Orientation of ¹³⁹La¹⁹F in 200 kV/cm and 100 GW/cm²

Treat ¹³⁹La¹⁹F as a rigid linear rotor with B = 7.023 GHz. A static field of 200 kV/cm acts on its dipole of 2.23 D, and a nonresonant laser of 100 GW/cm², polarized along that field, acts on its polarizability anisotropy of −6.2 Å³ (B3LYP/def2-TZVPPD). The coupling is 0.5034 GHz per D·kV/cm and 0.3163 GHz per Å³·GW/cm². In units of B, rounded, with constants dropped and nuclear spin ignored,

H = J² − 32 cos θ + 27.9 cos²θ,

where θ is the angle between axis and field. The angular momentum J has projection M = 0 on the field. Bound the lowest energy E in this sector, and its ⟨cos θ⟩. All claims are about this model, not about experiment.

Bounds, including derived ones and the tabulated min U and max U, are rounded outwards (lower ones down, upper ones up). Slacks come from the printed numbers.

Put c = cos θ and write the state's θ dependence as f(c). Then H takes f to −(1 − c²)f″ + 2cf′ + (−32c + 27.9c²)f. Dropping the derivatives gives E ≥ −9.18, from c = 0.573. The field-free state f = 1 has ⟨c⟩ = 0 and ⟨c²⟩ = 1/3, so E ≤ 9.30.

For f = exp(∫W dc) the local energy is

U = −32c + 27.9c² + 2cW − (1 − c²)(W′ + W²),

and Barta's inequalities put E between its least and greatest values on [−1, 1]. The least is concave in W, so finding a good polynomial W is a convex problem.

W = 0.8 gives U = −0.64 − 30.4c + 28.54c², with minimum −8.74 at c = 0.53.

W = 3.15 − 3.79c gives U = −6.1325 − 1.823c + 12.0884c² − 23.877c³ + 14.3641c⁴, with minima −6.217 at c = 0.11 and −6.231 at c = 0.73.

W = 2.974 − 3.22c − 0.54c² gives U ≈ −5.6247 − 5.8194c + 19.9282c² − 24.7902c³ + 6.8649c⁴ + 3.4776c⁵ + 0.2916c⁶, with minima −6.191 at c = 0.25 and −6.193 at c = 0.78.

In the table, Ritz's upper bound uses a polynomial f of one degree more than W. Degree 25 gives E ≤ −6.07597215, which is 15.4 below the field-free state's energy. Slack is the distance from min U up to that bound, relative to 15.4. The moments are those of the dual optimum, an uncertified distribution on the lowest points of U.

degree of W | min U | slack | max U | Ritz | ⟨c⟩ | ⟨c²⟩ | time
0 | −8.8 | 18% | 59 | −5.0 | 0.536 | 0.287 | 30 ms
1 | −6.24 | 1.1% | 47 | −5.75 | 0.621 | 0.441 | 50 ms
2 | −6.20 | 0.81% | 49 | −5.90 | 0.625 | 0.449 | 60 ms
3 | −6.096 | 0.13% | 39 | −6.0706 | 0.633 | 0.461 | 90 ms
5 | −6.0786 | 0.017% | 33 | −6.07565 | 0.636 | 0.466 | 100 ms
7 | −6.07630 | 0.0021% | 29 | −6.0759691 | 0.637 | 0.467 | 300 ms
10 | −6.076000 | 0.00018% | 29 | −6.07597215 | 0.637 | 0.467 | 500 ms

The state of degree 25 has ⟨c⟩ = 0.637 and ⟨c²⟩ = 0.467. Altogether −6.076000 ≤ E ≤ −6.07597215, or about −42.67 GHz for ¹³⁹La¹⁹F. Barta's lower bound is closer than Ritz's upper one at degree 1 and 2. The constant W = 32/2 would make U flat, and the bound exact, if the cos²θ coupling were W² ≈ 256 in place of −27.9.

E is concave in the coupling x = 32 of cos θ, with slope −⟨cos θ⟩. Lower bounds on either side (each from its own W), with the Ritz bound at x (rounded up), therefore enclose the slope. W of degree 0 gives E ≥ −1 at x = 2 and E ≥ −31 at 62, so (−1 + 6)/30 ≤ ⟨cos θ⟩ ≤ (−6 + 31)/30, or 0.16 ≤ ⟨cos θ⟩ ≤ 0.84. W of degree 1 gives E ≥ −4.45 at x = 29 and E ≥ −8.16 at 35, so (−4.45 + 6.07)/3 ≤ ⟨cos θ⟩ ≤ (−6.07 + 8.16)/3, or 0.54 ≤ ⟨cos θ⟩ ≤ 0.70. W of degree 10 gives E ≥ −6.01242 at x = 31.9 and E ≥ −6.13974 at 32.1, so (−6.01242 + 6.07597)/0.1 ≤ ⟨cos θ⟩ ≤ (−6.07597 + 6.13974)/0.1, or 0.6355 ≤ ⟨cos θ⟩ ≤ 0.6377. The mean dipole of ¹³⁹La¹⁹F along the field is between 1.4171 and 1.4221 D.

Gaps and ratios use the printed bounds unless stated. Intermediate decimals and uncertified values are each rounded from full precision. The final lower bound is the table's at degree 10.